Rotational levels of ¹¹B¹³⁰Te up to J = 80

For the ²Σ⁺ state of ¹¹B¹³⁰Te, with electron spin ignored, let ρ = r/(1.97 Å) > 0 be the scaled bond length and z = 1 − 1/ρ. At rotational quantum number J, in cm⁻¹,

H_J = 0.428(−d²/dρ² + J(J + 1)/ρ²) + V, V = 380900z² − 393000z³ − 714000z⁴ − 394000z⁵ + 14000000z⁶.

The constant B = 0.428 belongs to the reduced mass 10.149 u. V was fitted to CCSD(T)/def2-TZVPP energies from 1.73 to 2.32 Å (rms error 4 cm⁻¹ about its unrounded minimum) and made to keep a single well outside that range; the rounded numbers define H_J.

Bound the lowest eigenvalue E(J) for J ≤ 80, and the rotational constant B₀ = 0.428⟨1/ρ²⟩ of the J = 0 state. All claims are about this model, not about experiment.

Bounds, including the coefficients of linear ones, the range of B₀'s percentage change and any figure marked "at least", are rounded outwards (lower ones down, upper ones up). Gaps and percentages come from the printed numbers.

By Sturm's theorem V ≥ 286390z² for all z < 1. The right side is Kratzer's potential, 286390/ρ² − 572780/ρ + 286390. Its 1/ρ² term joins the centrifugal one, leaving a Coulomb problem at any J. With g = 286390/0.428 = 669135.514 and n = ½ + √(g + (J + ½)²),

E(J) ≥ 286390·(1 − g/n²).

At J = 0, n = 818.507191 and E ≥ 349.8; at J = 80, n = 822.458493 and E ≥ 3091.7. The curve 287000(z − 0.0003)² − 1, also under V and with its own g = 670560.748, gives a lower bound β on the next level when n is raised by 1.

Trial functions ρ^p exp(−bρ) have rational moments. For J = 0 take p = 941.8 and b = 940, so that (1883.6 − k)⟨zᵏ⁺¹⟩ = (3.6 − 2k)⟨zᵏ⟩ + k⟨zᵏ⁻¹⟩ and ⟨z⟩ = 0.00191, ⟨z²⟩ = 0.000532805, ⟨z³⟩ = 1.92×10⁻⁶, ⟨z⁴⟩ = 8.48×10⁻⁷, ⟨z⁵⟩ = 2.10×10⁻⁹ and ⟨z⁶⟩ = 2.25×10⁻⁹. The kinetic energy is 0.428·940²/1882.6 = 200.882 and ⟨V⟩ = 202.945 − 0.754 − 0.605 − 0.001 + 0.031. The sum ε, rounded up below, is an upper bound, and with the variance σ² Temple's lower bound is ε − σ²/(β − ε).

J | Kratzer's bound | p | b | ε | σ² | β | Temple's bound
0 | 349.8 | 941.8 | 940 | 402.50 | 139 | 1047 | 402.28
20 | 529.2 | 940.2 | 938 | 581.60 | 141 | 1225.5 | 581.37
40 | 1048.8 | 938.5 | 935 | 1100.85 | 143 | 1742.9 | 1100.61
60 | 1905.0 | 935.65 | 930 | 1957.43 | 147 | 2595.5 | 1957.19
80 | 3091.7 | 932.6 | 924 | 3146.64 | 151 | 3777.2 | 3146.39

At J = 80 the gap between the bounds, relative to the rotational energy 2744, is 2.0% with Kratzer's curve (200 ms) and 0.0091% with Temple's (80 ms, given β). Mixing in the powers ρ^(p−2) to ρ^(p+2) gives [3146.572206, 3146.572292], or 3.1×10⁻⁶% (4 ms, given β, p and b), and with ρ^(p−4) to ρ^(p+4) the gap is 3.6×10⁻⁸% (7 ms). Those nine functions give 402.440120 ≤ E(0) ≤ 402.440121, 581.531305 ≤ E(20) ≤ 581.531306, 1100.781425 ≤ E(40) ≤ 1100.781426, 1957.358982 ≤ E(60) ≤ 1957.358983 and 3146.572278 ≤ E(80) ≤ 3146.572279.

H_J is linear in λ = J(J + 1), so E is a minimum of linear functions and concave in λ. It lies above the chord from λ = 0 to 6480, and below the line given by the J = 0 trial function, whose ⟨1/ρ²⟩ is 1880²/(1883.6·1882.6). For all 81 values of J at once,

402.44 + 0.423477λ ≤ E(J) ≤ 402.5 + 0.426593λ.

At J = 40 (λ = 1640) this reads 1096.94228 ≤ E ≤ 1102.11252. The chord loses 3.8 there, against 52 for Kratzer's curve.

B₀ is the slope at λ = 0, so it lies between the slopes of the chords on either side. The operator is just as well defined for the unphysical λ = ±¼. Thirteen functions give E ≥ 402.333467411 at λ = −¼, E ≤ 402.440120087 at 0 and E ≥ 402.546772701 at ¼, so 0.42661045 ≤ B₀ ≤ 0.42661071. Zero-point motion thus changes the rotational constant of ¹¹B¹³⁰Te by −0.3247% to −0.3246%. Dunham's first-order estimate, with ω = 2√(0.428·380900) and a₁ = −393000/380900 − 2, is B + 3B²(1 + a₁)/ω = 0.42661731, too high by at least 6.5×10⁻⁶.

Concavity also makes the rigid rotor E(0) + B₀λ an upper bound. Its certified excess, beside the usual centrifugal estimate (0.428²/380900)λ², is:

J | excess | estimate
20 | [0.08520, 0.08532] | 0.084835
40 | [1.29983, 1.30027] | 1.29349
60 | [6.47538, 6.47634] | 6.4423
80 | [20.3035, 20.3053] | 20.194

At J = 80 the estimate is too low by at least 0.10.

Gaps and ratios use the printed bounds unless stated. Intermediate decimals and uncertified values are each rounded from full precision.